Certified correlations of the spin-1 Heisenberg comb with two-spin teeth

Each cell n ∈ ℤ has spins aₙ, bₙ and cₙ of length 1 (ħ = 1), and

H = Σₙ [aₙ·aₙ₊₁ + aₙ·bₙ + bₙ·cₙ].

Bound the mean of O = aₙ·aₙ₊₁, averaged over n, in every ground state, and then other correlations.

Bounds are rounded outwards (lower ones down, upper ones up). Widths come from the printed bounds.

The spectrum of O runs from −2 to 1. A matrix-product state of bond dimension χ = 48 has energy at most U = −4.0435 per cell. A ground state of H is a trial state for H + tΣₙO, so if that operator's energy is at least L(t), then t⟨O⟩ ≥ L(t) − U.

For t = −1, that operator is the sum of the translates of

K = a₁·b₁ + b₁·c₁.

The cluster also holds a₂, which this operator leaves free but the sectors count. For total spin 0, with a₁ + b₁ of length 0, 1 or 2, the matrix is [[−2, 2√3/3, 0], [2√3/3, −3/2, √15/6], [0, √15/6, −1/2]]. The lowest sectors of K begin at −3 for total spin 0, −3 for 1 and −3 for 2. So ⟨O⟩ ≤ (−3 + 4.0435)/(−1) ≤ −1.043.

Averaged over translations, any state's density matrix on the consecutive sites a₁, b₁, c₁, a₂, b₂, c₂, a₃ (written a₁…a₃) has equal marginals on its first and last four spins. Minimizing the energy over all such matrices, at round values of t picked with hindsight from the optimization below, gives:

t | L(t) | ⟨O⟩
−2 | −3.800 | ≤ −0.121
−1 | −3.001 | ≤ −1.042
−0.5 | −3.545 | ≤ −0.997
1 | −5.531 | ≥ −1.488
2 | −6.947 | ≥ −1.452
5 | −11.312 | ≥ −1.454

With t optimized for each side, and shown rounded, the interval closes as follows. Each row rests on separate certificates, which are not printed. Widths are fractions of the operator's spectral range.

best cluster tried of each length, by L(0) | L(0) | best t (lower, upper) | ⟨O⟩ | width | time
a₁…a₂ | −4.646 | 57, −1.0 | −2 to −1.043 | 32% | 0.5 s
a₁…b₂ | −4.501 | 29, −1.0 | −2 to −1.043 | 32% | 0.1 s
a₁…c₂ | −4.501 | 29, −1.0 | −2 to −1.043 | 32% | 0.3 s
a₁…a₃ | −4.173 | 2.84, −0.84501 | −1.449 to −1.051 | 13% | 1 s

Without any U, a₁…a₃ allows −1.501 to 1; with U = −2.99999 (χ = 1), −1.501 to 0.001; with U = −3.679 (χ = 2), −1.498 to −0.678; with U = −3.925 (χ = 4), −1.477 to −0.924; with U = −4.025 (χ = 8), −1.455 to −1.029.

The same method bounds other means. The last two columns, from the density matrix that gives L(0) and from the trial state, are uncertified.

operator | spectral range | proved on a₁…a₃ | width | at L(0) | trial state
aₙ·aₙ₊₁ | 3 | −1.449 to −1.051 | 13% | −1.303 | −1.189
aₙ·bₙ | 3 | −1.486 to −0.712 | 26% | −1.158 | −1.149
bₙ·cₙ | 3 | −1.903 to −1.422 | 16% | −1.710 | −1.706
(aₙ·bₙ)² | 3 | 1.662 to 2.688 | 34% | 2.156 | 2.144
(bₙ·cₙ)² | 3 | 2.443 to 3.710 | 42% | 3.164 | 3.152
cₙ·aₙ₊₁ | 3 | −1.181 to −0.332 | 28% | −0.794 | −0.748
(cₙ·aₙ₊₁)² | 3 | 1.414 to 2.258 | 28% | 1.814 | 1.772
aₙ·cₙ | 3 | 0.620 to 1 | 13% | 0.899 | 0.885
bₙ·aₙ₊₁ | 3 | 0.356 to 0.948 | 20% | 0.728 | 0.684

These averages over n have consequences. The spins aₙ and aₙ₊₁ are entangled for at least some n, as −1.051 < −1, the limit for separable states. The spins bₙ and cₙ are entangled for at least some n, as −1.422 < −1.